A quantum dot of 13 unit cubes in three layers

Layer 1:
A · ·
· · ·
B · ·

Layer 2:
C D ·
E F G
H I ·

Layer 3:
· J ·
K L ·
· M ·

Layers are stacked along z, with x to the right and y up the page. Bound the lowest eigenvalue λ of the continuum −∇² in the union of A to M, with ψ = 0 on its surface. Where is the coarse lower bound's slack?

Bounds are rounded outwards (lower ones down, upper ones up). Gaps come from the printed bounds.

Enlarging the dot lowers λ, so the enclosing 3×3×3 box gives λ ≥ π²(1/9 + 1/9 + 1/9) ≥ 3.289. The ball of the same volume 13, with a radius just under 1.4587, lies lower too (Faber–Krahn), so λ ≥ π²/1.4587² ≥ 4.638. Along a wall-to-wall chord of length ℓ, the kinetic energy is at least π²/ℓ² per unit probability. Summed over the axis-parallel chords through a point, 1/ℓ² is 1/9 + 1/9 + 1/4 = 17/36 in E and F; 1/9 + 1/4 + 1/4 = 11/18 in C, D, H, I and L; 1/9 + 1/4 + 1 = 49/36 in J and M; 1/4 + 1/4 + 1 = 3/2 in K; 1/9 + 1 + 1 = 19/9 in G; 1/4 + 1 + 1 = 9/4 in A and B. So λ ≥ 17π²/36 ≥ 4.660.

A plane section, which costs at least its own lowest level (certified separately), can replace two of the chords. Each cube then pays for its section and for the chord normal to it.

normal | sections and their lower bounds | a cheapest cube | λ ≥
x | DFIJLM 3.56; ABCEHK 7.41; G 19.73 | F: 3.56 + π²/9 | 4.65
y | EFGKL 4.69; ACDJ, BHIM 8.58 | E: 4.69 + π²/9 | 5.78
z | CDEFGHI 3.26; JKLM 8.10; A, B 19.73 | C: 3.26 + π²/4 | 5.72

The inscribed 2×3×1 box CDEFHI gives λ ≤ 49π²/36 ≤ 13.44. A better trial state mixes the normalized ground states of four boxes, each extended by zero: u₁ on CDEFHI (2×3×1, level 13.44), u₂ on DFIJLM (1×3×2, level 13.44), u₃ on EFKL (2×1×2, level 14.81) and u₄ on EFG (3×1×1, level 20.84). Where they overlap, (∫uᵢuⱼ, ∫∇uᵢ·∇uⱼ) is (0.360, 2.18) for u₁u₂; (0.429, 2.60) for u₁u₃ and u₂u₃; (0.581, 7.00) for u₁u₄; (0.308, 1.43) for u₂u₄; (0.487, 6.53) for u₃u₄. These are rounded to the safe side, and ψ = 10u₁ + 10u₂ + 8u₃ − u₄ has ∫ψ² ≥ 448.708 and ∫|∇ψ|² ≤ 4651.6, so λ ≤ 10.37.

Hersch's method gives each shared face its own number p, and adds p∫ψ² over that face to the energy on one side and −p∫ψ² on the other, which changes nothing in total. Each cube then separates into intervals with these Robin coefficients at their ends (∞ at walls), and λ is at least the lowest cube's level. The table gives each interval's two coefficients and its ground state, with rounded constants and coordinates measured within the cube, and adds up the exact levels, each rounded down.

cube | x ends: ground state | y | z | level ≥
A | (∞, ∞): sin(πx) | (∞, ∞): sin(πy) | (∞, −3.4): sinh(3.39z) | 9.86 + 9.86 − 11.51 = 8.21
B | (∞, ∞): sin(πx) | (∞, ∞): sin(πy) | (∞, −3.4): sinh(3.39z) | 9.86 + 9.86 − 11.51 = 8.21
C | (∞, −0.6): sin(1.05x) | (−0.9, ∞): sin(0.542(1−y)) | (3.4, ∞): sin(2.51(1−z)) | 1.10 + 0.29 + 6.28 = 7.67
D | (0.6, ∞): sin(1.88(1−x)) | (−1.1, ∞): sinh(0.553(1−y)) | (∞, 1.2): sin(2.09z) | 3.53 − 0.31 + 4.37 = 7.59
E | (∞, −0.4): sin(1.26x) | (0.9, 0.9): cos(1.25y − 0.62) | (∞, 1.3): sin(2.12z) | 1.59 + 1.55 + 4.49 = 7.63
F | (0.4, 3.4): sin(1.44(1−x) + 0.40) | (1.1, 1.1): cos(1.36y − 0.68) | (∞, 0.7): sin(1.92z) | 2.07 + 1.84 + 3.68 = 7.59
G | (−3.4, ∞): sinh(3.39(1−x)) | (∞, ∞): sin(πy) | (∞, ∞): sin(πz) | −11.51 + 9.86 + 9.86 = 8.21
H | (∞, −0.6): sin(1.05x) | (∞, −0.9): sin(0.542y) | (3.4, ∞): sin(2.51(1−z)) | 1.10 + 0.29 + 6.28 = 7.67
I | (0.6, ∞): sin(1.88(1−x)) | (∞, −1.1): sinh(0.553y) | (∞, 1.2): sin(2.09z) | 3.53 − 0.31 + 4.37 = 7.59
J | (∞, ∞): sin(πx) | (−1.5, ∞): sinh(1.29(1−y)) | (−1.2, ∞): sinh(0.790(1−z)) | 9.86 − 1.66 − 0.63 = 7.57
K | (∞, −1.3): sinh(0.978x) | (∞, ∞): sin(πy) | (−1.3, ∞): sinh(0.978(1−z)) | −0.96 + 9.86 − 0.96 = 7.94
L | (1.3, ∞): sin(2.12(1−x)) | (1.5, 1.5): cos(1.54y − 0.77) | (−0.7, ∞): sin(0.921(1−z)) | 4.49 + 2.37 + 0.84 = 7.70
M | (∞, ∞): sin(πx) | (∞, −1.5): sinh(1.29y) | (−1.2, ∞): sinh(0.790(1−z)) | 9.86 − 1.66 − 0.63 = 7.57

Hence λ ≥ 7.57, set by J and M, which beats the planes' 5.78. Subdividing tightens this. Each row below uses the optimal p on its grid for the lower bound, and Rayleigh–Ritz with piecewise triquadratic functions for the upper one. Graded parts grow as 1:3:5 from both ends.

parts per side | numbers p | functions | lower | upper | gap/upper | time
1 | 17 | 35 | 7.67 | 8.98 | 15% | 8 ms
2 equal | 224 | 519 | 7.93 | 8.76 | 9.5% | 30 ms
4 equal | 2144 | 5327 | 8.24 | 8.66 | 4.8% | 0.3 s
4 graded | 2144 | 5327 | 8.35 | 8.63 | 3.2% | 0.5 s
6 graded | 7632 | 19415 | 8.46 | 8.61 | 1.7% | 4.2 s

With undivided cubes, the best p makes all 13 levels equal, and their Lagrange multipliers act as probabilities. On the best trial state the 13 inequalities have a total slack of 8.61 − 7.67 ≈ 0.94. The shares, uncertified, are:

cube | multiplier | trial probability | slack
F | 30.7% | 35.3% | 18.3%
L | 16.8% | 17.2% | 15.8%
E | 16.7% | 16.7% | 18.9%
D, I (each) | 7.1% | 7.0% | 8.7%
K | 5.8% | 5.0% | 3.8%
C, H (each) | 4.3% | 3.0% | 8.9%
J, M (each) | 2.8% | 2.5% | 2.6%
G | 0.9% | 0.6% | 1.9%
the other two together | 0.7% | 0.1% | 0.9%
sum as rounded | 100.0% | 99.9% | 100.0%